Casimir bounds for Cu₆ as a centred wheel with 5 spokes

All 6 sites are Cu²⁺ (s = 1/2). H = Σ J Sᵢ·Sⱼ over 10 bonds (model values, cm⁻¹):
J = 40 on 1–2, 1–5, 2–3, 3–4, 4–5
J = 30 on 1–6, 2–6, 3–6, 4–6, 5–6
Bound E₀, the lowest of its 64 energies, by splitting H into solvable pieces.

Bounds are rounded outwards (lower ones down, upper ones up). Gaps, the slack and its shares come from the printed numbers.

If H is a sum of pieces, E₀ is at least the sum of their lowest eigenvalues. S(A) sums the spins on the sites A, so S(A)² = Σ s(s+1) + 2Σ Sᵢ·Sⱼ. Two such spins of sizes a and b, coupled to c (written a ⊗ b → c), have S(A)·S(B) = [c(c+1) − a(a+1) − b(b+1)]/2. Images are under the 10 symmetries generated by (2 5)(3 4) and (1 2 3 4 5).

Minimizing each bond, E₀ ≥ −5×40×(1/2)×(1/2 + 1) − 5×30×(1/2)×(1/2 + 1) = −262.5. That would need S₆·S(1…5) = −5×0.75 = −3.75, below its minimum −1.75.

A star is a site with some of its neighbours. A linear program shares the couplings among stars:
  10 S₆·S(1…5) ≥ −10×(1/2)×(5/2 + 1) = −17.5
  20 S₁·S(2,5,6) ≥ −20×(1/2)×(3/2 + 1) = −25; likewise S₂·S(1,3,6), S₃·S(2,4,6), S₄·S(3,5,6) and S₅·S(1,4,6)
Pairs in several pieces get their full J: 2×20 = 40 on 1–2; 20 + 10 = 30 on 1–6 (and pairs equivalent by symmetry). So E₀ ≥ −17.5 − 5×25 = −142.5. No weights do better: ⟨Sᵢ·Sⱼ⟩ = −0.45 on 1–2, 1–5, 2–3, 3–4, 4–5; −0.35 on 1–6, 2–6, 3–6, 4–6, 5–6 obeys all such inequalities at this energy. But it makes S(1,2,6)² = 2.25 + 2×(−0.45 − 2×0.35) = −0.05, below its minimum 0.75.

Adding triangles:
  12.5 S₁·S(2,5) ≥ −12.5×(1/2)×(1 + 1) = −12.5; likewise S₂·S(1,3), S₃·S(2,4), S₄·S(3,5) and S₅·S(1,4)
  7.5 S(1,2,6)² ≥ 7.5×(1/2)×(3/2) = 5.625; likewise S(1,5,6)², S(2,3,6)², S(3,4,6)² and S(4,5,6)²
Pairs in several pieces get their full J: 15 + 2×12.5 = 40 on 1–2; 2×15 = 30 on 1–6 (and pairs equivalent by symmetry). Subtract the squares' s(s+1) terms, 112.5×0.75 = 84.375. So E₀ ≥ −5×12.5 + 5×5.625 − 84.375 = −118.75. Bicliques such as S(1,3)·S(2,6) gain nothing.

S(A)², S(B)² and S(A)·S(B) commute, so mixed pieces are solvable too, bonded or not:
  9.4 S(1,2)·S(3,5,6) + 7.55 S(1,2)² + 2.8 S(3,5,6)² is least at 1 ⊗ 3/2 → 1/2: 9.4×(−2.5) + 7.55×2 + 2.8×3.75 = 2.1 [5 images]
  −12.2 S₁·S(3,4) + 3.05 S(3,4)² is least at 1/2 ⊗ 1 → 3/2: −12.2×0.5 + 3.05×2 = 0 [5 images]
Pairs in several pieces get their full J: 15.1 + 2×9.4 + 6.1 = 40 on 1–2; 2×9.4 + 5.6 − 2×12.2 = 0 on 1–3; 2×9.4 + 2×5.6 = 30 on 1–6 (and pairs equivalent by symmetry). Subtract the squares' s(s+1) terms, 148×0.75 = 111. So E₀ ≥ 5×2.1 − 111 = −100.5.

Any state's mean energy bounds E₀ from above. A collinear state with 2, 3, 5 down frustrates 1–6, 2–3, 4–6 and gives −4×10 − 3×7.5 + 2×7.5 + 10 = −37.5. In a coupled state Sᵢ acts as gᵢS(A) (projection theorem), with g = 1 at first. Joining A to B adds the energy K times the product S(A)·S(B), where K = Σ J gᵢgⱼ over the bonds between them:
  Align S(2,4) to 1: g = 1/2.
  Align S(3,6) to 1: g = 1/2, inner bonds 30×0.25 = 7.5.
  S₁ with S₅, 1/2 ⊗ 1/2 → 0: product (0 − 0.75 − 0.75)/2 = −0.75, K = 40, energy −30.
  S(2,4) with S(3,6), 1 ⊗ 1 → 0: product (0 − 2 − 2)/2 = −2, K = 2×40×(1/2)×(1/2) + 2×30×(1/2)×(1/2) = 35, energy −70.
So E₀ ≤ 7.5 − 30 − 70 = −92.5, with S = 0.

method | certified E₀ | relative gap to −97.221
10 bonds | ≥ −262.500 | 170%
+ 46 stars | ≥ −142.500 | 47%
+ 5 triangles | ≥ −118.750 | 22%
+ 5 bicliques | ≥ −118.750 | 22%
10 pieces as above | ≥ −100.500 | 3.4%
SDP, ⟨O†O⟩ ≥ 0 for O linear in the spins (3 moments, <0.1 s) | ≥ −133.013 | 37%
SDP, O quadratic (10 moments, <0.1 s) | ≥ −97.720 | 0.51%
collinear | ≤ −37.500 | 61%
coupled | ≤ −92.500 | 4.9%
diagonalization (blocks ≤ 9, <0.1 s) | −97.222 to −97.221 | 0

Uncertified ⟨Sᵢ·Sⱼ⟩, averaged over images, in one of the degenerate ground states (coupled state in brackets): −0.374 (−0.350) on 1–2, −0.150 (−0.150) on 1–6. The last split's slack, −97.221 + 100.5 = 3.279, divides among its pieces by how far their means in that state (from unrounded correlations) exceed their minima:
piece | mean | minimum | share with images
−12.2 S₁·S(3,4) + 3.05 S(3,4)² | 0.50 | 0 | 76%
9.4 S(1,2)·S(3,5,6) + 7.55 S(1,2)² + 2.8 S(3,5,6)² | 2.256 | 2.1 | 24%

Diagonalization finds S = 0 for the ground state. It puts other total spins, led by 1, above −67.222, so at least 29.999 cm⁻¹ higher.